Ground state of 13 particles with the Coulomb repulsion 1/r in a 2D quartic trap

13 identical classical particles move in 2 dimensions, each with the energy U = ρ⁴/4 at distance ρ from the centre. Each of the 78 pairs adds v = 1/r, with r the straight-line distance. Enclose the lowest energy E₀ over all configurations.

Bounds, including the cost of any other n, are rounded outwards (lower ones down, upper ones up). Gaps come from the printed bounds.

The tangent in r² at r = 1.95 gives v ≥ 0.76923 − 0.067433r² (rounded outwards). As Σ_pairs r² ≤ 13 Σρ², each particle is left with U − 0.876629ρ² ≥ −0.76848, and E₀ ≥ 50.0. A regular 13-gon at ρ = 1.41 has the distances 0.675, 1.311, 1.87, 2.321, 2.637, 2.799. Unrounded, they give v = 1.4818, 0.76306, 0.53476, 0.43088, 0.37926, 0.35721, with U = 0.988135, so E₀ ≤ 64.16.

The best of 600 numerical descents (one mirror line), with its particles grouped by ρ, and with distances and energies from the unrounded positions:
particles | ρ | azimuths φ (°) | nearest r | ΣU | Σv within
3 | 0.65 to 0.66 | 65 186 306 | 0.89 to 0.92 | 0.13594 | 2.65505
10 | 1.44 to 1.53 | 0 35 72 108 143 179 216 251 287 325 | 0.87 to 0.9 | 12.30426 | 25.95502
Pairs between rows add 21.15072. The total, verified and rounded up, gives E₀ ≤ 62.2010.

Let K(x, x′) = Σ_m K_m(ρ, ρ′) cos m(φ − φ′). If each K_m is a positive semidefinite form in a few functions of ρ, then Σ_ij K, with i = j included, is a sum of squares. Subtracting it and sharing the one-body terms among the pairs gives E₀ ≥ 78 min [v − 2K(x, x′) + W(x) + W(x′)] with W = [U − K(x, x)]/12. With functions adapted to the trial configuration above, a semidefinite program picks K at sampled positions, and the minimum is then bounded rigorously on small cells, and far out by the growth of U. Its dual, the relaxed optimum, is a pair distribution that no configuration need have. The table gives its (uncertified) particle count and mean ρ in zones cut midway between the rows above. Gaps are relative to 13a|v′(a)| = 14.6, with a = 0.892 the median nearest distance.
functions for m = 0, 1, … | relaxed optimum | lower bound | gap | seconds
3 1 1 1 | 0.41 at 0.63, 12.59 at 1.33 | 58.17 | 28% | 5.7
4 2 2 1 1 | 1.11 at 0.41, 11.89 at 1.42 | 60.12 | 14% | 7.4
5 3 3 2 2 2 1 1 | 2.46 at 0.63, 10.54 at 1.47 | 61.932 | 1.8% | 7.0
6 5 4 4 4 3 3 2 2 1 1 1 | 2.92 at 0.65, 10.08 at 1.49 | 62.1842 | 0.12% | 14
8 7 6 6 5 5 5 4 4 3 3 2 2 2 1 1 1 | 2.99 at 0.65, 10.01 at 1.49 | 62.1945 | 0.045% | 20

A harmonic costs nothing on a thin ring where its own sum vanishes. On the trial's largest row, the unrounded angles give Σ_ij cos m(φ − φ′) = 0.0005, 6×10⁻⁷, 0.07, 0.005, 6×10⁻⁶, 0.01, 0.39, 0.0003, 0.03, 98.23, 0.06, 0.0002, 1.44, 0.07 for m = 1 to 14. Most of the best kernel's gap of 0.0065 is lost in passing from sampled positions to whole cells.

The number n of particles with ρ < 1.0625 is 3 in the trial and 2.99 in the best kernel's relaxed optimum. Once n is fixed, pairs with two, one or no particles there can have separate minima. For n = 3 a new kernel gives 3 × 0.8055137 + 30 × 0.7984447 + 45 × 0.7960972 ≥ 62.1942. One more kernel is made for n = 0 to 2 together and one for n = 4 to 13 together (53 s in all), and each n takes the best bound from any kernel, the earlier ones included:
n | E, at least
0 | 62.6015
1 | 62.4693
2 | 62.2906
3 | 62.1945
4 | 62.2817
5 | 62.4761
6 to 13 | 62.6645
Every ground state thus has n = 3, and any other n costs at least 0.08 more. In all, 62.1945 ≤ E₀ ≤ 62.2010, a gap of 0.045% against the tangent's 84%.